Adding strictly correlated electrons to 6 sites of a simple cubic lattice

A finite lattice model has any number of electrons, at most two per site. The sites are A (0,0,0), B (0,1,0), C (3,0,0), D (4,0,0), E (3,0,1), F (4,0,1). The Coulomb pair energy 60/r is rounded to w = 60, 42, 20, 19, 18, 15, 15, 14 at squared distances r² = 1, 2, 9, 10, 11, 16, 17, 18. A pair on one site has w = 120. For 0 ≤ x ≤ 1 the mean occupations are ρ = A x, B 0.05 + x, C 0.55, D 0.75, E 1.05, F 1.1. A plan is a mixture of configurations (lists of occupied sites) with these means, and V(x) is the least mean repulsion of any plan.

The pair energies are
    A   B   C   D   E   F
A 120  60  20  15  19  15
B     120  19  15  18  14
C         120  60  60  42
D             120  42  60
E                 120  60
F                     120

Lower bounds. For a potential u on the sites, let c be the least of repulsion minus summed u over the 729 configurations. Averaging over a plan gives V(x) ≥ c + Σ u_i ρ_i(x), a line of slope u_A + u_B. Each u below is optimal at the stated x, and a configuration that attains c is in brackets.
1. At x = 0, u = (49, 47, 162, 162, 222, 222) has c = 211 − 655 = −444 (ADEF) and Σuρ = 690.25 + 96x, so V ≥ 246.25 + 96x.
2. At x = 1, u = (171, 227, 201, 192, 259, 251) has c = 545 − 1327 = −782 (ABBDEF) and Σuρ = 813.95 + 398x, so V ≥ 31.95 + 398x.
3. Lines 1 and 2 cross at x ≈ 0.71, where u = (114, 111, 186, 177, 245, 236) has c = 327 − 892 = −565 (ABCEF) and Σuρ = 757.45 + 225x, so V ≥ 192.45 + 225x.
4. Lines 1 and 3 cross at x ≈ 0.42, where u = (69, 66, 182, 177, 241, 236) has c = 393 − 905 = −512 (ACDEF) and Σuρ = 748.8 + 135x, so V ≥ 236.8 + 135x.
5. Lines 2 and 3 cross at x ≈ 0.93, where u = (129, 126, 201, 192, 259, 251) has c = 519 − 1158 = −639 (ABCDEF) and Σuρ = 808.9 + 255x, so V ≥ 169.9 + 255x.
6. Lines 1 and 4 cross at x ≈ 0.24, where u = (53, 51, 166, 162, 226, 222) has c = 211 − 663 = −452 (ADEF) and Σuρ = 696.85 + 104x, so V ≥ 244.85 + 104x.
7. Lines 3 and 4 cross at x ≈ 0.49, where u = (110, 107, 182, 177, 241, 236) has c = 318 − 871 = −553 (ABDEF) and Σuρ = 750.85 + 217x, so V ≥ 197.85 + 217x.
8. Lines 3 and 5 cross at x ≈ 0.75, where u = (128, 125, 200, 191, 259, 250) has c = 327 − 962 = −635 (ABCEF) and Σuρ = 806.45 + 253x, so V ≥ 171.45 + 253x.
9. Lines 2 and 5 cross at x ≈ 0.96, where u = (129, 185, 201, 192, 259, 251) has c = 519 − 1217 = −698 (ABCDEF) and Σuρ = 811.85 + 314x, so V ≥ 113.85 + 314x.
10. Lines 4 and 6 cross at x ≈ 0.26, where u = (67, 65, 180, 176, 240, 236) has c = 211 − 719 = −508 (ADEF) and Σuρ = 745.85 + 132x, so V ≥ 237.85 + 132x.
11. Lines 4 and 10 cross at x = 0.35, where u = (68, 66, 181, 177, 240, 236) has c = 211 − 721 = −510 (ADEF) and Σuρ = 747.2 + 134x, so V ≥ 237.2 + 134x.

Upper bounds. At both ends, and wherever the highest line changes, a plan attains it:
x = 0: 0.35 DEF + 0.3 CDEF + 0.15 CEF + 0.1 CEFF + 0.05 BDEF + 0.05 DEEF costs 0.35·162 + 0.3·324 + 0.15·162 + 0.1·384 + 0.05·209 + 0.05·384 = 246.25.
Lines 1 and 6, x = 1.4/8 = 0.175: 0.3 CDEF + 0.225 BDEF + 0.175 ADEF + 0.15 CEF + 0.1 CEFF + 0.05 DEEF costs 0.3·324 + 0.225·209 + 0.175·211 + 0.15·162 + 0.1·384 + 0.05·384 = 263.05.
Lines 6 and 10, x = 7/28 = 0.25: 0.3 CDEF + 0.25 ADEF + 0.15 BCEF + 0.15 BDEF + 0.1 CEFF + 0.05 DEEF costs 0.3·324 + 0.25·211 + 0.15·213 + 0.15·209 + 0.1·384 + 0.05·384 = 270.85.
Lines 10 and 11, x = 0.65/2 = 0.325: 0.325 ADEF + 0.3 CDEF + 0.15 BCEF + 0.1 BCEFF + 0.075 BDEF + 0.05 BDEEF costs 0.325·211 + 0.3·324 + 0.15·213 + 0.1·449 + 0.075·209 + 0.05·449 = 280.75.
Lines 11 and 4, x = 0.4: 0.4 ADEF + 0.15 BCDEF + 0.15 BCEF + 0.15 CDEF + 0.1 BCEFF + 0.05 BDEEF costs 0.4·211 + 0.15·390 + 0.15·213 + 0.15·324 + 0.1·449 + 0.05·449 = 290.8.
Lines 4 and 7, x = 38.95/82 = 0.475: 0.4 ADEF + 0.275 BCDEF + 0.15 BCEF + 0.1 BCEFF + 0.05 ADEEF + 0.025 ACDEF costs 0.4·211 + 0.275·390 + 0.15·213 + 0.1·449 + 0.05·452 + 0.025·393 = 300.925.
Lines 7 and 3, x = 5.4/8 = 0.675: 0.4 ABDEF + 0.225 ACDEF + 0.15 BCEF + 0.1 BCEFF + 0.075 BCDEF + 0.05 ADEEF costs 0.4·318 + 0.225·393 + 0.15·213 + 0.1·449 + 0.075·390 + 0.05·452 = 344.325.
Lines 3 and 8, x = 21/28 = 0.75: 0.4 ABDEF + 0.15 ABCEF + 0.15 ACDEF + 0.15 BCDEF + 0.1 BCEFF + 0.05 ADEEF costs 0.4·318 + 0.15·327 + 0.15·393 + 0.15·390 + 0.1·449 + 0.05·452 = 361.2.
Lines 8 and 5, x = 1.55/2 = 0.775: 0.4 ABDEF + 0.175 ACDEF + 0.15 ABCEF + 0.125 BCDEF + 0.1 BCEFF + 0.05 ABDEEF costs 0.4·318 + 0.175·393 + 0.15·327 + 0.125·390 + 0.1·449 + 0.05·577 = 367.525.
Lines 5 and 9, x = 56.05/59 = 0.95: 0.4 ABDEF + 0.3 ABCDEF + 0.15 ABCEF + 0.05 ABCEFF + 0.05 ABDEEF + 0.05 BCEFF costs 0.4·318 + 0.3·519 + 0.15·327 + 0.05·578 + 0.05·577 + 0.05·449 = 412.15.
Lines 9 and 2, x = 81.9/84 = 0.975: 0.4 ABDEF + 0.3 ABCDEF + 0.15 ABCEF + 0.075 ABCEFF + 0.05 ABDEEF + 0.025 BBCEFF costs 0.4·318 + 0.3·519 + 0.15·327 + 0.075·578 + 0.05·577 + 0.025·634 = 420.
x = 1: 0.35 ABDEF + 0.3 ABCDEF + 0.15 ABCEF + 0.1 ABCEFF + 0.05 ABBDEF + 0.05 ABDEEF costs 0.35·318 + 0.3·519 + 0.15·327 + 0.1·578 + 0.05·545 + 0.05·577 = 429.95.
Mixing neighbouring plans attains it in between, so V is exact throughout. Its greatest sag below its end-to-end chord is 32.58, and relative to that the largest gap was 116% with 2 lines, 21% with 3, 16% with 4, 4.5% with 5 or 6, 2.7% with 7 or 8, 0.83% with 9 and 0.15% with 10.

At a kink two potentials are optimal, so their difference stops a combination of counts n from fluctuating:
x | slope | in every optimal plan
0.175 | 96 → 104 | n(ABCE) = 2
0.25 | 104 → 132 | n(ABCDEF) = 4
0.325 | 132 → 134 | n(ABCD) = 2
0.4 | 134 → 135 | n(ACE) = 2
0.475 | 135 → 217 | n(AB) = 1
0.675 | 217 → 225 | n(ABCE) = 3
0.75 | 225 → 253 | n(ABCDEF) = 5
0.775 | 253 → 255 | n(ABCDF) = 4
0.95 | 255 → 314 | n(B) = 1
0.975 | 314 → 398 | n(AB) = 2
For any bias b between 314 and 398, V(x) − bx is least at x = 0.975. Of the slope's overall rise of 302, the kinks where the total number is sharp carry 28 at x = 0.25 (four electrons) and 28 at x = 0.75 (five electrons).